Building Bazley's bound for ¹A₁, ³B₂ and ¹B₂ in He₃H⁵⁺ (75° rhombus, R = 1.25 bohr)

Two electrons move in the continuum around fixed nuclei: He(1), He(2), He(3) and H go round a rhombus of side R, whose angle at He(1) is 75°, where R = 1.25. In atomic units Ĥ = h₁ + h₂ + 1/r₁₂, with h = −∇²/2 − 2/r_He(1) − 2/r_He(2) − 2/r_He(3) − 1/r_H. Energies omit the nuclear repulsion, 2·2/1.25 + 2·4/1.25 + 2/1.522 + 4/1.983 ≈ 12.931. The point group is C2v, with He(1) at (0, 0.99, −0.11), He(2) at (0, 0, 0.65), He(3) at (0, −0.99, −0.11) and H at (0, 0, −0.87). In each of the sectors ¹A₁ (totally symmetric), ³B₂ (transforming like y) and ¹B₂, the levels are E₀ ≤ E₁ ≤ …, with each multiplet counted once. Which configurations carry the lower bound on E₀?

Bounds are rounded outwards (lower ones down, upper ones up). Gaps and percentages come from the printed numbers.

The states of h below −1.24 are counted by the eigenvalues above 1 of its Birman–Schwinger kernel. Expanding that in 2024 Sturmians, with a bound on the rest, shows that eigenvalue number 29 is at most 0.961, so there are only 28: 12×a₁ + 7×b₂ + 6×b₁ + 3×a₂. Gaussian orbitals |i⟩ approximate those, and 3×b₂ + 4×a₁ + a₂ + b₁ more, marked °, allow for correlation. Bounds on their residuals prove h ≥ Σ eᵢ|i⟩⟨i| − 1.24(1 − P), where P projects on all 37. These are the main ones used below, with their radius about the centre of charge, their mean inverse distance from each kind of centre (which shows where they sit) and their e:

orbital | √⟨r²⟩ | ⟨1/r_He(1)⟩ | ⟨1/r_He(2)⟩ | ⟨1/r_H⟩ | e
1a₁ | 0.913 | 1.07 | 1.58 | 0.89 | −6.328
1b₂ | 1.18 | 1.41 | 0.83 | 0.79 | −5.136
2a₁ | 1.15 | 0.94 | 1.54 | 0.98 | −4.600
3a₁ | 1.38 | 1.02 | 0.74 | 1.18 | −3.515
1b₁ | 1.4 | 0.71 | 0.83 | 0.72 | −3.482
4a₁ | 1.9 | 0.60 | 0.70 | 0.64 | −2.802
3b₂ | 2.4 | 0.59 | 0.48 | 0.47 | −2.263
7b₂ | 4.2 | 0.34 | 0.31 | 0.30 | −1.312
10b₂° | 2.6 | 0.98 | 0.65 | 0.62 | −0.367

Without repulsion a configuration has its bare energy, the sum of its e. A state with an electron outside P is only known to lie above −6.328 − 1.24 = −7.568, a ceiling on every bound from these orbitals. Bazley's projection restores part of the repulsion: by Cauchy–Schwarz, 1/r₁₂ is at least the operator that is (Q r₁₂ Q)⁻¹ on a set Q of configurations and 0 elsewhere, so that replacement lowers every level. A bound is set either by an eigenvalue of the matrix inside Q or by something left outside. Q starts from the lowest configuration. Each later step adds the lowest one outside if that holds the bound down, and otherwise the one that gains most at that step. The first few give a certificate: with their bare energies D on a diagonal and a rounded matrix M ≥ Q r₁₂ Q, completing squares in D + M⁻¹ − x leaves as many negative ones as there are eigenvalues below x. That is done with the exact M⁻¹ and shown rounded, without terms under 0.0005, and rounding M and x can leave it a little below the table's row for the same configurations. The conclusions use each table's last row, and not these short certificates.

¹A₁ has 16·17/2 (a₁⊗a₁) + 10·11/2 (b₂⊗b₂) + 7·8/2 (b₁⊗b₁) + 4·5/2 (a₂⊗a₂) = 229 configurations. From above, 256 correlated Gaussians give −11.6205, which leaves 1.0355 to recover from bare (1a₁)².

added to Q | its bare energy | bound set by | E₀ ≥ | recovered
(1a₁)² | −6.328 − 6.328 = −12.656 | Q's matrix | −11.792 | 83.4%
(1b₂)² | −5.136 − 5.136 = −10.272 | Q's matrix | −11.767 | 85.9%
1a₁ 4a₁ | −6.328 − 2.802 = −9.130 | Q's matrix | −11.746 | 87.9%
(2a₁)² | −4.600 − 4.600 = −9.200 | Q's matrix | −11.731 | 89.3%
1a₁ 2a₁ | −6.328 − 4.600 = −10.928 | Q's matrix | −11.724 | 90.0%
1a₁ 3a₁ | −6.328 − 3.515 = −9.843 | Q's matrix | −11.720 | 90.4%
(1b₁)² | −3.482 − 3.482 = −6.964 | Q's matrix | −11.716 | 90.8%
all 229 |  | Q's matrix | −11.666 | 95.6%

For the first three, with x = −11.748:

rows of M | rows of M⁻¹, to four decimals | diagonal of D + M⁻¹ − x
1.158  −0.265  −0.247 | 0.9251  0.1624  0.1144 | 0.0171
−0.265  1.482  0.039 | 0.1624  0.7036  0.0065 | 2.1796
−0.247  0.039  1.942 | 0.1144  0.0065  0.5294 | 3.1474

The quadratic form is about 3.147(v₃ + 0.036v₁ + 0.002v₂)² + 2.180(v₂ + 0.074v₁)² + 0.0009v₁². Outside Q nothing is below 1a₁ 2a₁ at −10.928, so E₀ ≥ −11.748, against the table's −11.746.

³B₂ has 16·10 (a₁⊗b₂) + 7·4 (b₁⊗a₂) = 188 configurations. From above, 256 correlated Gaussians give −10.7899, which leaves 0.6741 to recover from bare 1a₁ 1b₂.

added to Q | its bare energy | bound set by | E₀ ≥ | recovered
1a₁ 1b₂ | −6.328 − 5.136 = −11.464 | Q's matrix | −10.857 | 90.0%
1b₂ 3a₁ | −5.136 − 3.515 = −8.651 | Q's matrix | −10.842 | 92.3%
1b₂ 4a₁ | −5.136 − 2.802 = −7.938 | Q's matrix | −10.836 | 93.2%
1a₁ 3b₂ | −6.328 − 2.263 = −8.591 | Q's matrix | −10.832 | 93.8%
1b₂ 2a₁ | −5.136 − 4.600 = −9.736 | Q's matrix | −10.828 | 94.3%
1a₁ 10b₂° | −6.328 − 0.367 = −6.695 | Q's matrix | −10.826 | 94.6%
1a₁ 7b₂ | −6.328 − 1.312 = −7.640 | Q's matrix | −10.823 | 95.1%
all 188 |  | Q's matrix | −10.804 | 97.9%

For the first three, with x = −10.837:

rows of M | rows of M⁻¹, to four decimals | diagonal of D + M⁻¹ − x
1.647  −0.307  −0.192 | 0.6323  0.1013  0.0538 | 0.0053
−0.307  1.881  0.066 | 0.1013  0.5484  −0.0079 | 2.7344
−0.192  0.066  2.131 | 0.0538  −0.0079  0.4744 | 3.3734

The quadratic form is about 3.373(v₃ + 0.016v₁ − 0.002v₂)² + 2.734(v₂ + 0.037v₁)² + 0.0007v₁². Outside Q nothing is below 1b₂ 2a₁ at −9.736, so E₀ ≥ −10.837, against the table's −10.836.

¹B₂ has 16·10 (a₁⊗b₂) + 7·4 (b₁⊗a₂) = 188 configurations. From above, 256 correlated Gaussians give −10.3890, which leaves 1.0750 to recover from bare 1a₁ 1b₂.

added to Q | its bare energy | bound set by | E₀ ≥ | recovered
1a₁ 1b₂ | −6.328 − 5.136 = −11.464 | Q's matrix | −10.568 | 83.3%
1a₁ 3b₂ | −6.328 − 2.263 = −8.591 | Q's matrix | −10.551 | 84.9%
1b₂ 3a₁ | −5.136 − 3.515 = −8.651 | Q's matrix | −10.538 | 86.1%
1b₂ 2a₁ | −5.136 − 4.600 = −9.736 | Q's matrix | −10.525 | 87.3%
1b₂ 4a₁ | −5.136 − 2.802 = −7.938 | Q's matrix | −10.516 | 88.2%
1a₁ 10b₂° | −6.328 − 0.367 = −6.695 | Q's matrix | −10.507 | 89.0%
1a₁ 7b₂ | −6.328 − 1.312 = −7.640 | Q's matrix | −10.496 | 90.0%
all 188 |  | Q's matrix | −10.449 | 94.4%

For the first three, with x = −10.539:

rows of M | rows of M⁻¹, to four decimals | diagonal of D + M⁻¹ − x
1.117  −0.251  −0.183 | 0.9342  0.0904  0.1140 | 0.0092
−0.251  2.435  0.126 | 0.0904  0.4213  −0.0261 | 2.3693
−0.183  0.126  1.400 | 0.1140  −0.0261  0.7315 | 2.6195

The quadratic form is about 2.620(v₃ + 0.044v₁ − 0.010v₂)² + 2.369(v₂ + 0.039v₁)² + 0.0007v₁². Outside Q nothing is below 1b₂ 2a₁ at −9.736, so E₀ ≥ −10.539, against the table's −10.538.

Taking out of the full Q every configuration with an orbital of one symmetry lowers the bounds by:

orbitals | ¹A₁ | ³B₂ | ¹B₂
a₁ | 0.990 (to bare (1a₁)²) | 0.660 (to bare 1a₁ 1b₂) | 1.015 (to bare 1a₁ 1b₂)
b₂ | 0.037 | 0.660 (to bare 1a₁ 1b₂) | 1.015 (to bare 1a₁ 1b₂)
b₁ | 0.007 | 0.002 | 0.008
a₂ | 0.001 | 0.002 | 0.008

The full bounds took 51 s. In the vector that attains each (uncertified), the slack comes from the projected repulsion and from replacing h by e. Those two parts reach from the unrounded bound up to that vector's own true energy, and so need not add up to the gap to the Gaussians' upper bound. That gap is also given relative to the ionization energy (the ion's ground energy, from a separate trial function, less this level's upper bound: −6.326 + 11.620 = 5.294 for ¹A₁, −6.326 + 10.789 = 4.463 for ³B₂, −6.326 + 10.389 = 4.063 for ¹B₂).

sector | leading weights | true − projected repulsion | ⟨h₁ + h₂⟩ − bare | gap
¹A₁ | (1a₁)² 0.977, (1b₂)² 0.0081, 1a₁ 2a₁ 0.0068 | 0.9776 − 0.9302 = 0.0474 | 0.0056 | 0.0455 (0.86%)
³B₂ | 1a₁ 1b₂ 0.994, 1b₂ 2a₁ 0.0018, 1b₂ 3a₁ 0.0017 | 0.6538 − 0.6458 = 0.0080 | 0.0065 | 0.0141 (0.32%)
¹B₂ | 1a₁ 1b₂ 0.978, 1b₂ 2a₁ 0.010, 1a₁ 3b₂ 0.0038 | 1.0253 − 0.9600 = 0.0653 | 0.0068 | 0.0600 (1.5%)